Weighted cluster bounds for the pair-hopping model on the trellis lattice at n = 1

Spin-½ electrons move on an infinite two-dimensional lattice with sites A and B in each cell. Each cell's bonds, with the far end's cell offset in brackets, are of three types:
  α (legs): A–A(1,0), B–B(1,0), with t = 1, W = 2
  β (rungs): A–B, with t = 1.5, W = 4.5
  γ (between ladders): B–A(0,1), B–A(1,1), with t = 0.5, W = 0.5
Each site has five bonds.

  H = Σ_bonds [−t T_ij − W P_ij],

with T_ij = Σ_σ (c†_iσ c_jσ + h.c.), n_i = n_i↑ + n_i↓ and P_ij = c†_i↑ c†_i↓ c_j↓ c_j↑ + h.c. There is n = 1 electron per site, and e is the ground-state energy per site. How well do clusters of 2 to 8 sites bound e from below?

Bounds are rounded outwards (lower ones down, upper ones up), and levels are rounded down unless marked “about”. Unless stated otherwise, gaps and percentages come from the printed numbers.

Single bonds. First write H as a sum of two-site operators h.
  α, 2 per cell: h = −T_12 − 2 P_12. With N = 0 to 4 electrons the lowest levels are 0, −1, −1 − √5 ≥ −3.2361, −1 and 0.
  β, 1 per cell: h = −1.5 T_12 − 4.5 P_12. The levels are 0, −1.5, −6, −1.5 and 0.
  γ, 2 per cell: h = −0.5 T_12 − 0.5 P_12. The levels are 0, −0.5, −0.25 − 0.25√17 ≥ −1.2808, −0.5 and 0.
The minima add, so e ≥ [2 × (−3.2361) − 6 + 2 × (−1.2808)]/2 = −7.5169.

Upper bounds come from trial states. Uncorrelated sites, filled at random, have energy 0. A BCS state (on-site pair amplitudes up to 0.41) gives e ≤ −3.0391. Separate strips holding 4/5 of the bonds, in matrix-product states of bond dimension 120, give e ≤ −3.3518. A gap is the distance from a lower bound to −3.3518, relative to the energy 3.3518 gained over the uncorrelated sites.

Anderson's clusters. Averaging a ground state over the lattice's symmetries keeps its energy and gives equivalent terms equal means. All sites are equivalent. So if a cluster operator h has the same total coefficient, for each type of term, as one cell of H − μ Σ n_i, then 2e − 2μ = ⟨h⟩, which is at least the lowest level λ of h over all sectors of particle number and Sᶻ. Each bound has its own best μ, and a cluster's means refer to a mixture of the lowest states of h with the right density. Several clusters (I, II, …) may share h, and then their λ add. In equal sharing, each of them counts once for every symmetric copy that it has per cell. The table gives the lower bound on e when each total is shared equally, and when the shares are optimized. Sites are named by position, so B10 is site B of cell (1,0).
row | sites | shape | bonds | largest sector | equal weights | optimized | gap | seconds
(a) | A00 B00 A10; A00 B00 A01 | path; path | 1α 1β; 1β 1γ | 9 | −5.3317 | −5.1886 | 55% | 0.1
(b) | B00 A01 A11; A00 B00 A10 | triangle; path | 1α 2γ; 1α 1β | 9 | −5.0175 | −4.8234 | 44% | 0.1
(c) | A00 B00 B10 A11 | triangle, one dangling site | 1α 1β 2γ | 36 | −4.6288 | −4.3616 | 30% | 0.1
(d) | A00 B00 A10 B10 A11 | triangle, 4-ring | 2α 2β 2γ | 100 | −4.0764 | −4.0464 | 21% | 0.2
(e) | A00 B00 A01 B10 A11 | two triangles, one dangling site | 2α 1β 3γ | 100 | −4.9598 | −4.2921 | 28% | 0.3
(f) | A00 B00 A01 B01 A11 B11 | triangle, 4-ring, one dangling site | 2α 3β 2γ | 400 | −4.5781 | −4.0434 | 21% | 0.5
(g) | B00 A01 B10 A11 B11 A21 | three triangles, one dangling site | 3α 1β 4γ | 400 | −4.5289 | −3.8627 | 15% | 0.5
(h) | A01 B01 B10 A11 B11 A21 B21 | triangle, two 4-rings | 4α 3β 2γ | 1225 | −3.8797 | −3.7065 | 11% | 3
(i) | B00 A01 A10 B10 A11 B20 A21 | four triangles, one dangling site | 4α 1β 5γ | 1225 | −4.5200 | −3.8585 | 15% | 4
(j) | A00 B00 A01 B01 A10 B10 A11 B11 | two triangles, two 4-rings | 4α 4β 3γ | 4900 | −4.0041 | −3.9724 | 19% | 12
(k) | B00 A01 A10 B10 A11 B11 B20 A21 | four triangles, two dangling sites | 4α 2β 5γ | 4900 | −4.0347 | −3.8498 | 15% | 11
With equal weights (e), (f), (g), (i), (j) and (k) each lose to some smaller cluster. Optimized, (g) with 6 sites beats every equal-weight row. At equal size, optimized (h) beats (i) despite having fewer bonds.

Number the sites as listed, from 1. Row (a) has bonds α 13, β 12 in I and β 12, γ 23 in II. Its optimized weights, at μ = 0, round to
  h on I = −2 T_13 − 1.11 T_12 − 4 P_13 − 3.11 P_12.
  h on II = −0.39 T_12 − T_23 − 1.39 P_12 − P_23.
With 0, 1, 2, … electrons the lowest levels are about 0.00, −2.29, −7.427, −6.88, −7.427, −2.29, 0.00 on I; 0.00, −1.07, −2.950, −2.75, −2.950, −1.07, 0.00 on II. The proved minima give e ≥ [−7.4271 − 2.9502]/2 ≥ −5.1887. Keeping more decimals of the minima gives −5.1886.

Row (f) has bonds α 35 46, β 12 34 56, γ 23 25. Its optimized weights, at μ = 0.11, round to
  h = −1.32 T_35 − 0.68 T_46 − 0.02 T_12 − 1.48(T_34 + T_56)/2 − (T_23 + T_25)/2 − 3.47 P_35 − 0.53 P_46 − 4.5(P_34 + P_56)/2 − (P_23 + P_25)/2 − 0.05 n_2 − 0.2(n_3 + n_5)/2 + 0.03(n_4 + n_6)/2.
The levels are about 0.00, −2.06, −6.54, −6.70, −8.305, −8.307, −8.310, −8.298, −8.297, −6.59, −6.51, −2.18, −0.44. The proved minimum gives e ≥ [−8.3100 + 0.11 × 2]/2 = −4.0450. A separate certificate, not shown, has less rounded coefficients, and its own minimum over all particle numbers gives −4.0434.

Row (g) has bonds α 13 24 46, β 45, γ 12 14 34 36. Its optimized weights, at μ = 0.01, round to
  h = −0.01 T_13 − 1.99(T_24 + T_46)/2 − 1.5 T_45 − 0.14(T_12 + T_36)/2 − 0.86(T_14 + T_34)/2 + 0.06 P_13 − 4.06(P_24 + P_46)/2 − 4.5 P_45 + 0.79(P_12 + P_36)/2 − 1.79(P_14 + P_34)/2 − 0.01(n_1 + n_3)/2 − 0.01(n_2 + n_6)/2 − 0.01 n_4 + 0.01 n_5.
The levels are about 0.00, −2.16, −7.28, −7.26, −7.745, −7.714, −7.747, −7.715, −7.739, −7.29, −7.30, −2.17, −0.04. The proved minimum gives e ≥ [−7.7467 + 0.01 × 2]/2 ≥ −3.8634. A separate certificate with less rounded coefficients gives −3.8627.

Row (h) has bonds α 14 25 46 57, β 12 45 67, γ 34 36. In its certificate, at μ = −0.02, h is the sum over rows of the coefficient times the average of the operators.
operators | equal share | mean at equal shares (uncertified) | optimized coefficient, rounded
T_ij on α bonds, total −2:
  T_14 | 1/4 | 0.49 | −0.63
  T_25 | 1/4 | 0.55 | −0.35
  T_46 | 1/4 | 0.45 | −0.65
  T_57 | 1/4 | 0.65 | −0.37
T_ij on β bonds, total −1.5:
  T_12 | 1/3 | 1.10 | −0.21
  T_45 | 1/3 | 0.54 | −1.03
  T_67 | 1/3 | 0.91 | −0.26
T_ij on γ bonds, total −1:
  T_34 | 1/2 | 0.73 | −0.74
  T_36 | 1/2 | 0.80 | −0.26
P_ij on α bonds, total −4:
  P_14 | 1/4 | 0.38 | −1.52
  P_25 | 1/4 | 0.40 | −0.28
  P_46 | 1/4 | 0.36 | −1.97
  P_57 | 1/4 | 0.45 | −0.23
P_ij on β bonds, total −4.5:
  P_12 | 1/3 | 0.68 | −0.33
  P_45 | 1/3 | 0.51 | −3.62
  P_67 | 1/3 | 0.58 | −0.55
P_ij on γ bonds, total −1:
  P_34 | 1/2 | 0.40 | −1.21
  P_36 | 1/2 | 0.40 | 0.21
n_i, total 0.04:
  n_1 | 1/7 | 1.01 | 0
  n_2 | 1/7 | 1.00 | 0
  n_3 | 1/7 | 0.97 | −0.02
  n_4 | 1/7 | 0.98 | −0.02
  n_5 | 1/7 | 1.02 | 0.07
  n_6 | 1/7 | 0.98 | −0.01
  n_7 | 1/7 | 1.04 | 0.02
The levels are about 0.00, −1.68, −5.78, −5.95, −6.86, −6.83, −7.373, −7.10, −7.373, −6.83, −6.81, −5.91, −5.68, −1.52, 0.08. The proved minimum gives e ≥ [−7.3735 − 0.02 × 2]/2 ≥ −3.7068. A separate certificate with less rounded coefficients gives −3.7065. Equal weights let ⟨T_12⟩ exceed ⟨T_45⟩ by 0.56, and the optimum brings both to about 0.90.

Reweighting (h) gains 0.1732, or 33% of its gap at equal weights. By the unrounded bounds of separate runs, reweighting only P_ij gives 29% of that gain, only T_ij gives 19% and only n_i gives 1%. Reweighting all but P_ij gives 21%, all but T_ij gives 30% and all but n_i gives 99%.

The gap 0.3547 of (h) splits among the terms of H by the difference of their uncertified means:
term | coefficient per site | mean in the bound | in the best trial state | part of the gap
T_ij on α bonds | −1 | 0.405 | 0.229 | 0.176
T_ij on β bonds | −0.75 | 0.904 | 1.139 | −0.176
T_ij on γ bonds | −0.5 | 0.573 | 0.056 | 0.259
P_ij on α bonds | −2 | 0.376 | 0.279 | 0.194
P_ij on β bonds | −2.25 | 0.618 | 0.735 | −0.263
P_ij on γ bonds | −0.5 | 0.386 | 0.056 | 0.165

Result: −3.7065 ≤ e ≤ −3.3518, a gap of 11%. The lower bound comes from the separate certificate for row (h). The best mean-field energy found, −3.0391, is too high by 0.3127 to 0.6674.